Proving the ground-state spin of a seven-site cluster with 13 bonds as the repulsion varies

The seven sites have one orbital each, and the 13 bonds are 1–2–…–7, 1–7, 2–6, 3–6, 3–7, 4–6, 4–7 and 5–7. The Hamiltonian is H = −t Σ hᵢⱼ + U Σ nᵢ↑nᵢ↓, where hᵢⱼ = Σσ (c†ᵢσ cⱼσ + h.c.) hops along a bond. Here t = −1, so energies are in units of |t|.

E(S) is the finite model's lowest energy with four electrons and total spin S. Which spin is lowest at each point of 2 ≤ U ≤ 8?

Lower bounds are rounded down, intervals where the spin is proved are rounded inwards, and those that contain a crossing outwards. Percentages come from the printed intervals.

The one-electron levels are −2.234, −1.537, −1.185, −0.388, 0.301, 1.058 and 3.985, so four free electrons close a shell below a gap of 0.352. Values on a grid prove nothing in between, but each E is a minimum of functions linear in U, and so is concave. It therefore lies above the chord through any two lower bounds, between their points, and below the straight line ⟨H(U)⟩ of any one trial state, whose slope is that state's number of doubly occupied sites. The lower bounds below come from verified Cholesky factorizations (the numbers of multiplets are 196 for S = 0 and 210 for S = 1; 0.3 s in all), and the lines from the lowest state at each point, rounded upwards.

U | E(0) ≥ | line above E(0) | E(1) ≥ | line above E(1) | other spins ≥
2 | −6.6852 | −7.2165 + 0.2658U | −6.6106 | −7.0301 + 0.2099U | −5.3438
3 | −6.4613 | −7.0283 + 0.1891U | −6.4294 | −6.8964 + 0.1557U | −5.3438
4 | −6.2976 | −6.8646 + 0.1418U | −6.2938 | −6.7652 + 0.1179U | −5.3438
4.5 | −6.2311 | −6.7909 + 0.1245U | −6.2385 | −6.704 + 0.1035U | −5.3438
6 | −6.0746 | −6.599 + 0.0875U | −6.1086 | −6.5423 + 0.0724U | −5.3438
8 | −5.9313 | −6.4 + 0.0587U | −5.9906 | −6.3746 + 0.0481U | −5.3438

The lines above E(1) from U = 6 and 8 meet at U ≈ 6.901, at a height of −6.0427. The nearest rival chord, under E(0), is at −6.0100 there and clears both ends too, so S = 1 on that whole interval. Between U = 4 and 4.5, the chord under E(1) minus the line −6.8646 + 0.1418U above E(0) goes from 0.0036 to −0.0120, which gives S = 0 from 4 up to 4.11. Between U = 4.5 and 4, the chord under E(0) minus the line −6.704 + 0.1035U above E(1) goes from 0.00715 to −0.0076, which gives S = 1 from 4.5 down to 4.26. The points were chosen one at a time, each near the middle of a long stretch that was still open. Using every interval's chords and the lines from its two ends, they decide this much:

point added | proved | share of the range left open
2 and 8 | S = 0 on (2, 2.45); S = 1 on (7.25, 8) | 80%
4 | S = 0 on (2, 2.69) and (3.79, 4.05); S = 1 on (6.66, 8) | 62%
6 | S = 0 on (2, 2.69) and (3.79, 4.07); S = 1 on (5.15, 8) | 36%
3 | S = 0 on (2, 4.07); S = 1 on (5.15, 8) | 18%
4.5 | S = 0 on (2, 4.11); S = 1 on (4.26, 8) | 2.5%

The singlet and the triplet cross somewhere in 4.11 ≤ U ≤ 4.26. At U = 4 their lines' slopes are 0.1418 and 0.1179, so raising U favours the triplet.